He⁺ in a spherical cavity with a harmonic potential: Temple and Lehmann bounds

In atomic units, H = −½∇² − 2/r + 0.125r² acts in the 3D continuum region r < 1.5, with ψ = 0 at r = 1.5. Enclose E, the lowest level with ℓ = 2. Levels are counted within that sector.

Bounds, including intermediate ones, are rounded outwards (lower ones down, upper ones up). Gaps and percentages come from the printed numbers.

If E < ρ ≤ E₂, the second level, then (H − E)(H − ρ) ≥ 0. That gives Temple's E ≥ ⟨H⟩ − variance/(ρ − ⟨H⟩) whenever ⟨H⟩ < ρ. The term 0.125r² is at least 0. Removing the wall at r = 1.5 lowers every level, to the Coulomb level n = 2 + 2 = 4, so E₂ ≥ −2²/(2·4²) = −0.1250. A share 0.11 of the kinetic energy holds −2/r above its level n = 3, −(2/9)/0.11. The other 0.89 sees the empty cavity, whose second level exceeds 18.38, so E₂ ≥ 0.89·18.38 − (2/9)/0.11 ≥ 14.33. The tangent 2/r ≤ (19/32)/r² + 32/19 turns the empty cavity's Bessel order 5/2 into 9/4. That function's second positive zero exceeds 8.757, so E₂ ≥ 8.757²/4.5 − 32/19 ≥ 15.35. Rounding down, take ρ = 15.

Put r = 1.5x and write the radial function as r² f(x). On 0 < x < 1,
  Hf = [−64x f″ − 384f′ − (384 − 81x³)f]/(288x).
The measure is x⁶ dx, and f needs f(1) = 0. The first three basis functions are
  f₁ = 1 − x,  Hf₁ = 4/3 + (9/32)x² − (9/32)x³
  f₂ = x − x²,  Hf₂ = −(4/3)/x + 16/9 + (4/3)x + (9/32)x³ − (9/32)x⁴
  f₃ = x² − x³,  Hf₃ = −28/9 + 4x + (4/3)x² + (9/32)x⁴ − (9/32)x⁵
i, j | ⟨fᵢ, fⱼ⟩ | ⟨fᵢ, Hfⱼ⟩ | ⟨Hfᵢ, Hfⱼ⟩
1, 1 | 1/252 | 901/36960 | 24206393/92252160
1, 2 | 1/360 | 3601/190080 | 21491177/79073280
2, 2 | 1/495 | 415769/25945920 | ≈0.305615510
1, 3 | 1/495 | 18709/1235520 | ≈0.277849757
2, 3 | 1/660 | 706421/51891840 | ≈0.327024556
3, 3 | 1/858 | 157009/12972960 | ≈0.361180000

Alone, f₁ has ⟨H⟩ = 2703/440 ≈ 6.143 and variance 28.38. Subtracting 28.38/8.857 ≈ 3.204 gives E ≥ 2.93.
The 2×2 secular equation ε² − 25.2436ε + 105.578 ≈ 0 has roots 5.2916 and 19.953 (rounded up), so E ≤ 5.2916. Lehmann's vector, which maximizes the Temple bound, is near
  f = 13f₁ − 10f₂ = 13 − 23x + 10x²,
  Hf = (40/3)/x − 4/9 − (40/3)x + (117/32)x² − (207/32)x³ + (45/16)x⁴,
with ⟨H⟩ ≈ 5.2958 and variance 0.1475. Subtracting 0.1475/9.704 ≈ 0.0152 gives E ≥ 5.2806.
The 3×3 secular equation ε³ − 64.2942ε² + 995.591ε − 3616.10 ≈ 0 has roots 5.2916, 15.829 and 43.175 (rounded up), so E ≤ 5.2916. Lehmann's vector is near
  f = 14f₁ − 12f₂ + f₃ = 14 − 26x + 13x² − x³,
  Hf = 16/x − 52/9 − 12x + (253/48)x² − (117/16)x³ + (117/32)x⁴ − (9/32)x⁵,
with ⟨H⟩ ≈ 5.29299 and variance 0.1196. Subtracting 0.1196/9.707 ≈ 0.01232 gives E ≥ 5.2806.

More polynomials close the gap, which is given relative to Δ = E₂ − E ≈ 10.5:
functions | Ritz upper | Temple with Ritz's vector | Lehmann lower | gap/Δ | seconds
1 | 6.2 | 2.9 | 2.9 | 0.31 | 0.001
2 | 5.292 | 5.264 | 5.280 | 0.0011 | 0.002
3 | 5.292 | 5.267 | 5.281 | 0.0010 | 0.003
4 | 5.289189 | 5.288840 | 5.289099 | 8.6e-6 | 0.004
6 | 5.28917762 | 5.28917688 | 5.28917735 | 2.6e-8 | 0.007

The lower bound that each floor gives, with three functions (the last is min Hψ/ψ for a polynomial with one node):
floor | ρ | Lehmann
free atom | −0.125 | no bound
shared kinetic energy | 14.33 | 5.2802
inverse-square tangent | 15.35 | 5.2816
local energy | 15.7 | 5.2820
At ρ = 15, raising the lower bound from 5.281 to 5.28917735 closes 74% of the 3-function gap.

The sector's lowest level of H + gr² is concave in g, with slope ⟨r²⟩. Local-energy bounds put it above 5.38321 at g = 0.1, above 5.19484 at g = −0.1 and below 5.28918 at g = 0. The two chords give 0.9403 ≤ ⟨r²⟩ ≤ 0.9434.